A Schur complement for a lattice exciton on a trigonal bipyramid

The bonds ⟨ij⟩ are 1–2, 1–3, 1–4, 1–5, 2–3, 2–4, 2–5, 3–4, 3–5. An electron hops with amplitude −t and a hole with −t′. They have energy U on the same site and V on bonded sites. Enclose the lowest eigenvalue E₀ for
  (a) t = 1; t′ = 3; U = −2; V = −2
  (b) t = 1; t′ = 4; U = −8; V = −2
  (c) t = 1; t′ = 2; U = −3; V = −1

Bounds, including intermediate ones, are rounded outwards (lower ones down, upper ones up). Percentages come from the rounded numbers as printed.

(a) Let ψ depend on the particles' sites, in the order named. No off-diagonal element is positive, so by Perron–Frobenius some ground state is nonnegative and has every symmetry. Up to the site permutations (1 2 3), (1 2) and (4 5), the amplitudes (with their weights) are ψ₁ on [1,1] (3), ψ₂ on [1,2] (6), ψ₃ on [1,4] (6), ψ₄ on [4,1] (6), ψ₅ on [4,4] (2), ψ₆ on [4,5] (2). The weight w counts the configurations that share an amplitude. H is symmetric for the squared norm Σ wψ², and ⟨H⟩ = Σ wψ(Hψ)/Σ wψ². On the amplitudes, H acts as
  (Hψ)₁ = −2ψ₁ − 8ψ₂ − 6ψ₃ − 2ψ₄
  (Hψ)₂ = −4ψ₁ − 6ψ₂ − 6ψ₃ − 2ψ₄
  (Hψ)₃ = −3ψ₁ − 6ψ₂ − 4ψ₃ − ψ₅ − ψ₆
  (Hψ)₄ = −ψ₁ − 2ψ₂ − 8ψ₄ − 3ψ₅ − 3ψ₆
  (Hψ)₅ = −3ψ₃ − 9ψ₄ − 2ψ₅
  (Hψ)₆ = −3ψ₃ − 9ψ₄

Single out ψ₄, which has the lowest diagonal entry. Call its index a, and write Hₐₖ for the coefficient of ψₖ in (Hψ)ₐ. The block Q of the other amplitudes has no positive off-diagonal element. So for any positive vector u, it exceeds the diagonal matrix of the ratios dₖ = (Qu)ₖ/uₖ by a sum of squares. Eliminating those amplitudes then proves H ≥ E, if E is below every dₖ and Σₖ HₐₖHₖₐ/(dₖ − E) ≤ Hₐₐ − E. With u = (1, …, 1) the ratios are −16, −16, −15, −5, −3, and E = −17.2 passes:
  2/(−16 + 17.2) + 4/(−16 + 17.2) + 27/(−5 + 17.2) + 27/(−3 + 17.2) ≤ 9.1146 ≤ −8 + 17.2 = 9.2.

For an upper bound, ψ = (5, 5, 4, 4, 3, 3) has Hψ = (−82, −82, −67, −65, −54, −48) and ⟨H⟩ = (−1230 − 2460 − 1608 − 1560 − 324 − 288)/(75 + 150 + 96 + 96 + 18 + 18) = −2490/151 ≤ −16.4900. Second-order perturbation theory, Hₐₐ − Σₖ HₐₖHₖₐ/(Hₖₖ − Hₐₐ), gives −8 − 1/3 − 2 − 9/2 − 27/8 ≈ −18.208, provably too low.

Hence −17.2 ≤ E₀ ≤ −16.4900, a gap of 4.9% of the trial energy's depth below the best unsymmetrized configuration (at −2). Numerically (uncertified) E₀ ≈ −16.4986, so the lower bound has 99% of the slack.

(b) Now
  (Hψ)₁ = −8ψ₁ − 10ψ₂ − 8ψ₃ − 2ψ₄
  (Hψ)₂ = −5ψ₁ − 7ψ₂ − 8ψ₃ − 2ψ₄
  (Hψ)₃ = −4ψ₁ − 8ψ₂ − 4ψ₃ − ψ₅ − ψ₆
  (Hψ)₄ = −ψ₁ − 2ψ₂ − 10ψ₄ − 4ψ₅ − 4ψ₆
  (Hψ)₅ = −3ψ₃ − 12ψ₄ − 8ψ₅
  (Hψ)₆ = −3ψ₃ − 12ψ₄

Single out ψ₄. With u = (32, 24, 20, 20, 13) the ratios are −41/2, −61/3, −433/20, −11, −60/13, and E = −21.74 passes:
  2/(−41/2 + 21.74) + 4/(−61/3 + 21.74) + 48/(−11 + 21.74) + 48/(−60/13 + 21.74) ≤ 11.7288 ≤ −10 + 21.74 = 11.74.

For an upper bound, ψ = (13, 10, 8, 7, 8, 5) has Hψ = (−282, −213, −177, −155, −172, −108) and ⟨H⟩ = (−10998 − 12780 − 8496 − 6510 − 2752 − 1080)/(507 + 600 + 384 + 294 + 128 + 50) ≤ −21.7096. Second-order perturbation theory gives −10 − 1 − 4/3 − 24 − 24/5 ≈ −41.133, provably too low.

Hence −21.74 ≤ E₀ ≤ −21.7096, a gap of 0.22% of the trial energy's depth below the best unsymmetrized configuration (at −8). Numerically E₀ ≈ −21.7159, so the lower bound has 79% of the slack.

(c) Now
  (Hψ)₁ = −3ψ₁ − 6ψ₂ − 4ψ₃ − 2ψ₄
  (Hψ)₂ = −3ψ₁ − 4ψ₂ − 4ψ₃ − 2ψ₄
  (Hψ)₃ = −2ψ₁ − 4ψ₂ − 3ψ₃ − ψ₅ − ψ₆
  (Hψ)₄ = −ψ₁ − 2ψ₂ − 5ψ₄ − 2ψ₅ − 2ψ₆
  (Hψ)₅ = −3ψ₃ − 6ψ₄ − 3ψ₅
  (Hψ)₆ = −3ψ₃ − 6ψ₄

Single out ψ₄. With u = (29, 25, 21, 20, 15) the ratios are −321/29, −271/25, −256/21, −123/20, −21/5, and E = −12.42 passes:
  2/(−321/29 + 12.42) + 4/(−271/25 + 12.42) + 12/(−123/20 + 12.42) + 12/(−21/5 + 12.42) ≤ 7.3858 ≤ −5 + 12.42 = 7.42.

For an upper bound, ψ = (6, 5, 4, 4, 4, 3) has Hψ = (−72, −62, −51, −50, −48, −36) and ⟨H⟩ = (−1296 − 1860 − 1224 − 1200 − 384 − 216)/(108 + 150 + 96 + 96 + 32 + 18) = −12.36. Second-order perturbation theory gives −5 − 1 − 4 − 6 − 12/5 = −18.4, provably too low.

Hence −12.42 ≤ E₀ ≤ −12.36, a gap of 0.64% of the trial energy's depth below the best unsymmetrized configuration (at −3). Numerically E₀ ≈ −12.3654, so the lower bound has 91% of the slack.